Ising model on the fcc lattice, with J₁, J₂, J₃, J₅ and J₆

The infinite fcc lattice consists of the integer points (x, y, z) with x + y + z even, with metric R² = x² + y² + z². Each site has a spin σ = ±1, and H = Σ J σᵢσⱼ, counting each pair once, with couplings labelled by symmetry class.

class | R² | example | pairs per site
1 | 2 | (0,0,0) to (1,1,0) | 6
2 | 4 | (0,0,0) to (2,0,0) | 3
3 | 6 | (0,0,0) to (2,1,1) | 12
5 | 10 | (0,0,0) to (3,1,0) | 12
6 | 12 | (0,0,0) to (2,2,2) | 4

Bound the ground-state energy per site, E₀, for (J₁, J₂, J₃, J₅, J₆) = (5, −1, 1, 1, 1), (3, 1, 2, 1, 3), (6, 2, 2, −3, −1) and (3, 1, 1, −2, 1).

With spatial averages C = ⟨σᵢσⱼ⟩, the energy per site is E = 6J₁C₁ + 3J₂C₂ + 12J₃C₃ + 12J₅C₅ + 4J₆C₆. An inequality that holds in every state of a small cluster can be averaged over all the cluster's symmetry images. That makes it a linear constraint on these moments in any configuration, periodic or not. Below, a, b, c, … are the values on a cluster's sites, in order, and brackets give the classes of their pairs. Each step adds a constraint that the last optimum violates, and minimizes E again. The steps were picked from a wider search, with the final certificate known.

For (5, −1, 1, 1, 1), E = 30C₁ − 3C₂ + 12C₃ + 12C₅ + 4C₆. Term by term, E ≥ −61 at the moments (C₁, C₂, C₃, C₅, C₆) = (−1, 1, −1, −1, −1).
On the equilateral triangle a (0,0,0), b (1,1,0), c (1,0,1) [all pairs in class 1], ⟨(a+b+c)²⟩ = 3 + 6C₁ ≥ 1, as the sum is odd, so L₁ = 1 + 3C₁ ≥ 0. It was −2 at the last optimum; now linear programming gives E ≥ −41 at (−1/3, 1, −1, −1, −1).
On the triangle a (0,0,0), b (3,1,0), c (1,2,1) [ac, bc in class 3; ab in 5], (a+b+c)² ≥ 1 gives L₂ = 1 + 2C₃ + C₅ ≥ 0. It was −2; now E ≥ −29 at (−1/3, 1, 0, −1, −1).
On (0,0,0), (3,1,0), (0,1,1) [ac in 1; ab, bc in 5], (a+b+c)² ≥ 1 gives L₃ = 1 + C₁ + 2C₅ ≥ 0. It was −4/3; now E ≥ −25 at (−1/3, 1, −1/3, −1/3, −1).
On (0,0,0), (3,1,0), (1,−1,2) [ac in 3; ab in 5; bc in 6], (a+b+c)² ≥ 1 gives L₄ = 1 + C₃ + C₅ + C₆ ≥ 0. It was −2/3; now E ≥ −67/3 at (−1/3, 1, −1/3, −1/3, −1/3).
On the tetrahedron a (2,2,0), b (0,0,2), c (0,0,0), d (2,0,0) [bc, cd, da in 2; ab in 6], one of a ≠ b, b = c, c = d, d = a must fail. Their failure rates obey (1 + C₆)/2 + 3(1 − C₂)/2 ≥ 1, or L₅ = 2 − 3C₂ + C₆ ≥ 0. It was −4/3; now E ≥ −21 at (−1/3, 5/9, −1/3, −1/3, −1/3).
On a (0,0,0), b (1,1,0), c (1,0,1), d (0,1,1), e (2,2,2) [ab, ac, ad, bc, bd, cd in 1; be, ce, de in 3; ae in 6], ⟨(a+b+c+d+e)²⟩ = 5 + 12C₁ + 6C₃ + 2C₆ ≥ 1, so L₆ = 2 + 6C₁ + 3C₃ + C₆ ≥ 0. It was −4/3; now E ≥ −17 at (−1/3, 1, −1/3, −1/3, 1).
The certificate is E + 17 = 6L₃ + 4L₆ + 3(1 − C₂), in which no term is negative. From above, a search of periodic cells suggests σ = −1 only where y ≡ 0 mod 2 (2-site cell, L1₀ order). Per cell 8 of 12, 0 of 6, 16 of 24, 16 of 24 and 0 of 8 pairs are antiparallel, which matches the optimum, so E₀ = −17.
Relative to the ordering energy (a uniformly random configuration’s energy minus this one’s), 17, the gap went 259%, 141%, 71%, 47%, 31%, 24%, 0, and dropping one constraint reopens it to 41% (L₃) or 24% (L₆). The simpler choice of σ = +1 everywhere has moments (1, 1, 1, 1, 1), so the certificate's nonzero terms are L₃ = 4 and L₆ = 12, and it lies 6·4 + 4·12 = 72 above the lower bound.

For (3, 1, 2, 1, 3), E = 18C₁ + 3C₂ + 24C₃ + 12C₅ + 12C₆. With L₁ to L₆, E ≥ −21 at (−1/7, −1, −2/7, −3/7, −2/7).
On (0,0,0), (2,0,0), (1,2,1) [ab in 2; ac, bc in 3], (a+b+c)² ≥ 1 gives L₇ = 1 + C₂ + 2C₃ ≥ 0. It was −4/7; now E ≥ −135/7 at (−1/7, −3/7, −2/7, −3/7, −2/7).
On a (0,0,0), b (1,1,0), c (3,1,0), d (1,0,1), e (3,0,1), f (0,1,1), g (2,2,2), add these lines, whose means follow the arrows:
  2(ab + ad + af) + bd + bf + ce + df → 10C₁
  bc + de → 2C₂
  2(bg + cg + dg + eg + fg) + be + cd → 12C₃
  2(ac + ae) + cf + ef → 6C₅
  4ag → 4C₆
Over 2⁷ states the least sum is −6, so L₈ = 3 + 5C₁ + C₂ + 6C₃ + 3C₅ + 2C₆ ≥ 0. It was −12/7; now E ≥ −49/3 at (1/9, 1/9, −5/9, 5/9, −1).
On (1,2,−1), (0,0,0), (2,1,1) [all pairs in class 3], (a+b+c)² ≥ 1 gives L₉ = 1 + 3C₃ ≥ 0. It was −2/3; now E ≥ −16 at (0, 0, −1/3, 1/3, −1).
On (0,0,0), (1,1,0), (2,2,2) [ab in 1; bc in 3; ac in 6], (a+b+c)² ≥ 1 gives L₁₀ = 1 + C₁ + C₃ + C₆ ≥ 0. It was −1/3; now E ≥ −15 at (−1/3, −1/3, 1/3, −1/3, −1).
The certificate is E + 15 = 3L₄ + 3L₈ + 3L₁₀. Take σ = −1 only where x + y − z ≡ 0 mod 4 (2-site cell, L1₁ order). Per cell 6 of 12, 6 of 6, 12 of 24, 12 of 24 and 8 of 8 pairs are antiparallel, and the moments are (0, −1, 0, 0, −1), so E₀ = −15.
Relative to the ordering energy, 15, the gap went 40%, 29%, 8.9%, 6.7%, 0, and dropping one constraint reopens it to 13% (L₄), 29% (L₈) or 6.7% (L₁₀). The simpler choice of σ = +1 everywhere has moments (1, 1, 1, 1, 1), so the certificate's nonzero terms are L₄ = 4, L₈ = 20 and L₁₀ = 4, and it lies 3·4 + 3·20 + 3·4 = 84 above the lower bound.

For (6, 2, 2, −3, −1), E = 36C₁ + 6C₂ + 24C₃ − 36C₅ − 4C₆. With L₁ to L₁₀, E ≥ −62 at (−1/3, −1/3, −1/3, 1, 1).
On the sites of L₃, (a−b+c)² ≥ 1 gives L₁₁ = 1 + C₁ − 2C₅ ≥ 0. It was −4/3; now E ≥ −38 at (−1/3, −1/3, −1/3, 1/3, 1).
On the sites of L₄, (a−b+c)² ≥ 1 gives L₁₂ = 1 + C₃ − C₅ − C₆ ≥ 0. It was −2/3; now E ≥ −34 at (−1/3, −2/3, −1/6, 1/3, 1/2).
On (0,0,0), (3,1,0), (0,2,0) [ac in 2; ab, bc in 5], (a−b+c)² ≥ 1 gives L₁₃ = 1 + C₂ − 2C₅ ≥ 0. It was −1/3; now E ≥ −354/11 at (−7/33, −7/33, −1/3, 13/33, 3/11).
On a (1,2,−1), b (0,0,0), c (3,1,0), d (3,0,1), e (0,1,1), add:
  be + cd → 2C₁
  ab + ae − ac → C₃
  −(bc + bd + ce + de) → −4C₅
  −ad → −C₆
Over 2⁵ states the least sum is −2, so L₁₄ = 2 + 2C₁ + C₃ − 4C₅ − C₆ ≥ 0. It was −20/33; now E ≥ −28 at (−1/3, −2/3, −1/6, 1/6, 1/2).
On a cluster of 17 sites, optimized weights (not listed), checked on all 2¹⁷ states, give L₁₅ = 103 + 196C₁ + 42C₂ + 133C₃ − 140C₅ ≥ 0. It was −215/6; now E ≥ −484/21 at (−1/4, 41/126, −1/3, 1/6, 1/2).
The certificate is E + 484/21 = (1/3)L₉ + 4L₁₄ + (1/7)L₁₅. Take σ = −1 only where 3x + 9y − z ≡ 0, 2, 6, 8, 14, 20 mod 24 (12-site cell). Per cell 38 of 72, 12 of 36, 96 of 144, 44 of 144 and 32 of 48 pairs are antiparallel, and the moments are (−1/18, 1/3, −1/3, 7/18, −1/3), so −484/21 ≤ E₀ ≤ −62/3. The gap, 4·(1/3) + (1/7)·(22/3) = 50/21, comes from L₁₄ = 1/3 and L₁₅ = 22/3. The search did not close it.
Relative to the ordering energy, 62/3, the gap went 200%, 84%, 65%, 56%, 35%, 12%, and dropping one constraint widens it to 14% (L₉), 24% (L₁₄) or 35% (L₁₅). The simpler choice of σ = −1 only where z ≡ 0 mod 3 (3-site cell) has moments (1/9, 5/9, −1/3, 5/9, −1/3), so the certificate's nonzero term is L₁₅ = 26, and it lies (1/7)·26 = 26/7 above the lower bound.

For (3, 1, 1, −2, 1), E = 18C₁ + 3C₂ + 12C₃ − 24C₅ + 4C₆. With L₁ to L₁₅, E ≥ −4619/252 at (17/252, 17/252, −1/3, 269/504, −185/252).
On the sites of L₁₄, add:
  be + cd → 2C₁
  ac − (ab + ae) → −C₃
  −(bc + bd + ce + de) → −4C₅
  ad → C₆
Over 2⁵ states the least sum is −2, so L₁₆ = 2 + 2C₁ − C₃ − 4C₅ + C₆ ≥ 0. It was −101/252; now E ≥ −3061/182 at (10/273, −27/182, −1/3, 155/364, −64/91).
On a (1,0,−1), b (0,1,−1), c (2,1,−1), d (1,−1,0), e (0,0,0), f (2,0,0), g (1,1,0), k (0,2,0), l (2,2,0), m (0,−1,1), o (2,−1,1), p (1,0,1), r (0,1,1), s (2,1,1), t (1,2,1), u (0,0,2), v (2,0,2), w (1,1,2), add:
  4(ab + ac + ad + dm + do + kt + lt + tw + uw + vw) + 2(bg + cg + gk + gl + mp + op + pu + pv) + ae + af + be + cf + de + df + em + fo + kr + ls + rt + ru + rw + st + sv + sw → 72C₁
  4(bc + kl + mo + uv) − (br + cs + ek + eu + fl + fv + mr + os) → 8C₂
  4(am + ao + bd + cd + kw + lw + tu + tv) + 2(bp + cp + gm + go + gu + gv + kp + lp) + bf + ce + eo + fm + ks + lr + rv + su − (ar + as + dr + ds + et + ew + ft + fw) − 4(ak + al + bl + bt + ck + ct + du + dv + mv + mw + ou + ow) → 0, in class 3
  −4(au + av + aw + bu + bw + cv + cw + dk + dl + dt + km + lo + mt + ot) → −56C₅
  8(bo + cm + kv + lu) → 32C₆
  4(bm + co + ku + lv) − (bs + cr + el + ev + fk + fu + ms + or) − 4(at + dw) → 0, in a further class 4, with R² = 8
Over 2¹⁸ states the least sum is −40, so L₁₇ = 5 + 9C₁ + C₂ − 7C₅ + 4C₆ ≥ 0. It was −223/364; now E ≥ −1325/79 at (173/3318, −22/553, −1/3, 531/1106, −286/553).
On a (1,0,−1), b (0,1,−1), c (2,1,−1), d (1,2,−1), e (1,−1,0), f (0,0,0), g (2,0,0), k (−1,1,0), l (1,1,0), m (0,2,0), o (2,2,0), p (0,−1,1), r (−1,0,1), s (1,0,1), t (0,1,1), u (2,1,1), v (1,2,1), w (0,0,2), β (1,1,2), add:
  4(ep + kr + wβ) + 3(ab + gu + mv) + 2(ac + ag + bd + bm + cd + cg + cl + co + dl + dm + do + lo + ou + ov + uv) + al + bl + gl + lm + lu + lv → 57C₁
  2(ad + bc + cu + dv + go + mo) − (el + kl + lβ) → 9C₂
  am + ap + at + au + bg + br + bs + bv + ce + cf + cs + df + dk + dt + fu + fv + gp + gt + gv + lp + lr + lw + mr + ms + mu + os + ot + oβ + uw + vw − (ak + be + er + eu + ew + gβ + kp + kv + kw + mβ + pβ + rβ) → 18C₃
  −2(ck + cβ + de + dβ + eo + ko) − 3(aw + bw + gr + mp + pv + ru) − 4(aβ + bβ + em + ev + gk + ku) → −54C₅
  3(cp + dr + ow) → 9C₆
Over 2¹⁹ states the least sum is −33, so L₁₈ = 11 + 19C₁ + 3C₂ + 6C₃ − 18C₅ + 3C₆ ≥ 0. It was −1069/3318; now E ≥ −649/39 at (1/13, 1/13, −1/3, 7/13, −1/3).
On a cluster of 18 sites, optimized weights (not listed), checked on all 2¹⁸ states, give L₁₉ = 9 + 5C₁ + 4C₂ + 11C₃ − 14C₅ ≥ 0. It was −59/39; now E ≥ −1121/69 at (−1/46, 28/69, −1/3, 45/92, −1/3).
On a (0,0,0), b (1,1,0), c (3,1,0), d (0,1,1), e (2,2,2), add:
  ab + ad + bd → 3C₁
  −bc → −C₂
  be + de − ce → C₃
  −(ac + cd) → −2C₅
  ae → C₆
Over 2⁵ states the least sum is −2, so L₂₀ = 2 + 3C₁ − C₂ + C₃ − 2C₅ + C₆ ≥ 0. It was −8/69; now E ≥ −36514/2255 at (−2/451, 10/41, −741/2255, 1021/2255, −1147/2255).
The certificate is E + 36514/2255 = (1063/2255)L₁₆ + (604/2255)L₁₇ + (711/2255)L₁₈ + (169/205)L₁₉ + (3408/2255)L₂₀. Take σ = −1 only where z ≡ 0 mod 3 (3-site cell). Per cell 8 of 18, 2 of 9, 24 of 36, 8 of 36 and 8 of 12 pairs are antiparallel, and the moments are (1/9, 5/9, −1/3, 5/9, −1/3), so −36514/2255 ≤ E₀ ≤ −15. The gap, (604/2255)·(4/3) + (711/2255)·(16/9) + (169/205)·(1/3) = 2689/2255, comes from L₁₇ = 4/3, L₁₈ = 16/9 and L₁₉ = 1/3. The search did not close it.
Relative to the ordering energy, 15, the gap went 22%, 12%, 12%, 11%, 8.3%, 7.9%, and dropping one constraint widens it to 8.6% (L₁₆), 8.1% (L₁₇), 8.7% (L₁₈), 11% (L₁₉) or 8.3% (L₂₀). The simpler choice of σ = −1 only where x + y − z ≡ 0 mod 4 (2-site cell, L1₁ order) has moments (0, −1, 0, 0, −1), so the certificate's nonzero terms are L₁₆ = 1, L₁₈ = 5, L₁₉ = 5 and L₂₀ = 2, and it lies (1063/2255)·1 + (711/2255)·5 + (169/205)·5 + (3408/2255)·2 = 20729/2255 above the lower bound.

The searches whose results were kept took 4 s.